Spin-3/2 Ising model on the close-packed bilayer, with J₁, J₁′ and D

The infinite close-packed bilayer consists of the integer points (x, y, z) with z = 0 or 1 and x − y ≡ z mod 3, with metric R² = x² + xy + y² + 2z². Each site has a doubled spin S = ±1 or ±3, and H = Σ J SᵢSⱼ + Σ D Sᵢ², counting each pair once, with couplings labelled by symmetry class.

class | R² | example | pairs per site
1 | 3 | (0,0,0) to (1,1,0), Δz = 0 | 3
1′ | 3 | (0,0,0) to (1,0,1), Δz = ±1 | 3/2

Bound the ground-state energy per site, E₀, for (J₁, J₁′, D) = (2, 2, 1), (1, 1, 2), (4, −2, 1) and (2, 1, 3).

With spatial averages Q = ⟨S²⟩ and C = ⟨SᵢSⱼ⟩, the energy per site is E = 3J₁C₁ + (3/2)J₁′C₁′ + DQ. An inequality that holds in every state of a small cluster can be averaged over all the cluster's symmetry images. That makes it a linear constraint on these moments in any configuration, periodic or not. Below, a, b, c, … are the values on a cluster's sites, in order, and brackets give the classes of their pairs. Each step adds a constraint that the last optimum violates, and minimizes E again. The steps were picked from a wider search, with the final certificate known.

For (2, 2, 1), E = Q + 6C₁ + 3C₁′. Term by term, E ≥ −80 at the moments (Q, C₁, C₁′) = (1, −9, −9).
On the pair a (0,0,0), b (1,1,0) [in class 1], ⟨(a+b)²⟩ = 2Q + 2C₁, so L₁ = Q + C₁ ≥ 0. It was −8 at the last optimum; now linear programming gives E ≥ −72 at (9, −9, −9).
On the equilateral triangle a (0,0,0), b (1,1,0), c (−1,2,0) [all pairs in class 1], ⟨(a+b+c)²⟩ = 3Q + 6C₁ ≥ 1, as the sum is odd, so L₂ = −1 + 3Q + 6C₁ ≥ 0. It was −28; now E ≥ −44 at (9, −13/3, −9).
On (0,0,0), (1,1,0), (1,0,1) [ab in class 1; ac, bc in 1′], (a+b+c)² ≥ 1 gives L₃ = −1 + 3Q + 2C₁ + 4C₁′ ≥ 0. It was −56/3; now E ≥ −30 at (9, −13/3, −13/3).
On the sites of L₂, ab + ac + bc ≥ −9 in all 4³ states, so L₄ = 3 + C₁ ≥ 0. It was −4/3; now E ≥ −24 at (9, −3, −5).
On the regular tetrahedron a (2,−1,0), b (0,0,0), c (1,1,0), d (1,0,1) [ab, ac, bc in 1; ad, bd, cd in 1′], ⟨(a+b+c+d)²⟩ = 4Q + 6C₁ + 6C₁′, so L₅ = 2Q + 3C₁ + 3C₁′ ≥ 0. It was −6; now E ≥ −18 at (9, −3, −3).
The certificate is E + 18 = 3L₄ + L₅ + (9 − Q), in which no term is negative. From above, a search of periodic cells suggests S = −3 where x + y ≡ 0 mod 2; otherwise S = +3 (4-site cell). Per cell SᵢSⱼ sums to −36 over 12 and −18 over 6 pairs, which matches the optimum, so E₀ = −18.
Relative to the ordering energy (a uniformly random configuration’s energy minus this one’s), 5 + 18 = 23, the gap went 270%, 235%, 113%, 52%, 26%, 0, and dropping one constraint reopens it to 17% (L₄) or 26% (L₅). For general couplings the multipliers are (6J₁ − 3J₁′)/2 on L₄, J₁′/2 on L₅ and J₁′ − D on (9 − Q). Varying J₁′ alone, the proof holds for 1 ≤ J₁′ ≤ 4.

For (1, 1, 2), E = 2Q + 3C₁ + (3/2)C₁′. With L₁ to L₅, E ≥ 1/2 at (1, −1/3, −1/3).
The certificate is E − 1/2 = (1/4)L₂ + (1/2)L₅ + (1/4)(−1 + Q). Take S = −1 where x + y ≡ 0 mod 2; otherwise S = +1 (4-site cell). Per cell SᵢSⱼ sums to −4 over 12 and −2 over 6 pairs, which matches the optimum, so E₀ = 1/2.
Relative to the ordering energy, 10 − 1/2 = 19/2, dropping one constraint reopens the gap to 21% (L₂) or 14% (L₅). The simpler choice of S = −3 where z ≡ 1 mod 2; otherwise S = +3 (2-site cell) has moments (9, 9, −9), so the certificate's nonzero terms are L₂ = 80, L₅ = 18 and −1 + Q = 8, and it lies (1/4)·80 + (1/2)·18 + (1/4)·8 = 31 above the lower bound.

For (4, −2, 1), E = Q + 12C₁ − 3C₁′. With L₁ to L₅, E ≥ −170/3 at (19/3, −3, 9).
On (0,0,0), (1,0,1) [in class 1′], ⟨(a−b)²⟩ = 2Q − 2C₁′, so L₆ = Q − C₁′ ≥ 0. It was −8/3; now E ≥ −54 at (9, −3, 9).
On the sites of L₃, (a+b−c)² ≥ 1 gives L₇ = −1 + 3Q + 2C₁ − 4C₁′ ≥ 0. It was −16; now E ≥ −42 at (9, −3, 5).
On the sites of L₅, ⟨(a+b+c−d)²⟩ = 4Q + 6C₁ − 6C₁′, so L₈ = 2Q + 3C₁ − 3C₁′ ≥ 0. It was −6; now E ≥ −36 at (9, −3, 3).
The certificate is E + 36 = 9L₄ + L₈ + (9 − Q). Take S = −3 where x + y + z ≡ 0 mod 2; otherwise S = +3 (4-site cell). Per cell SᵢSⱼ sums to −36 over 12 and 18 over 6 pairs, which matches the optimum, so E₀ = −36.
Relative to the ordering energy, 5 + 36 = 41, the gap went 50%, 44%, 15%, 0, and dropping one constraint reopens it to 29% (L₄) or 15% (L₈). As C₁′ = 3 + L₄ − (1/3)L₈ − (2/3)(9 − Q), any configuration within ε of E₀ has 3 − (2/3)ε ≤ C₁′ ≤ 3 + (1/9)ε.

For (2, 1, 3), E = 3Q + 6C₁ + (3/2)C₁′. With L₁ to L₈, E ≥ −5/6 at (19/3, −3, −11/9).
On the sites of L₅, ⟨(2a+2b+2c+d)²⟩ = 13Q + 24C₁ + 12C₁′ ≥ 1, so L₉ = −1 + 13Q + 24C₁ + 12C₁′ ≥ 0. It was −16/3; now E ≥ −1/6 at (19/3, −3, −7/9).
On a cluster of 6 sites, optimized weights (not listed), checked on all 4⁶ states, give L₁₀ = 27 + 55Q + 114C₁ + 44C₁′ ≥ 0. It was −8/9; now E ≥ −5/34 at (105/17, −149/51, −13/17).
The certificate is E + 5/34 = (55/136)L₂ + (3/68)L₉ + (3/136)L₁₀. Take S = −1 where y + 5z ≡ 0, 2 mod 10; S = +1 for 5, 7; S = −3 for 3, 6, 9; otherwise S = +3 (20-site cell). Per cell SᵢSⱼ sums to −164 over 60 and −22 over 30 pairs, and the moments are (29/5, −41/15, −11/15), so −5/34 ≤ E₀ ≤ −1/10. The gap, (3/136)·(32/15) = 4/85, comes from L₁₀ = 32/15. The search did not close it.
Relative to the ordering energy, 15 + 1/10 = 151/10, the gap went 4.9%, 0.44%, 0.31%, and dropping one constraint widens it to 7.9% (L₂), 1.2% (L₉) or 0.44% (L₁₀). The simpler choice of S = −1 where x + y ≡ 0 mod 2; otherwise S = +1 (4-site cell) has moments (1, −1/3, −1/3), so the certificate's nonzero term is L₁₀ = 88/3, and it lies (3/136)·(88/3) = 11/17 above the lower bound.

The searches whose results were kept took 0.5 s.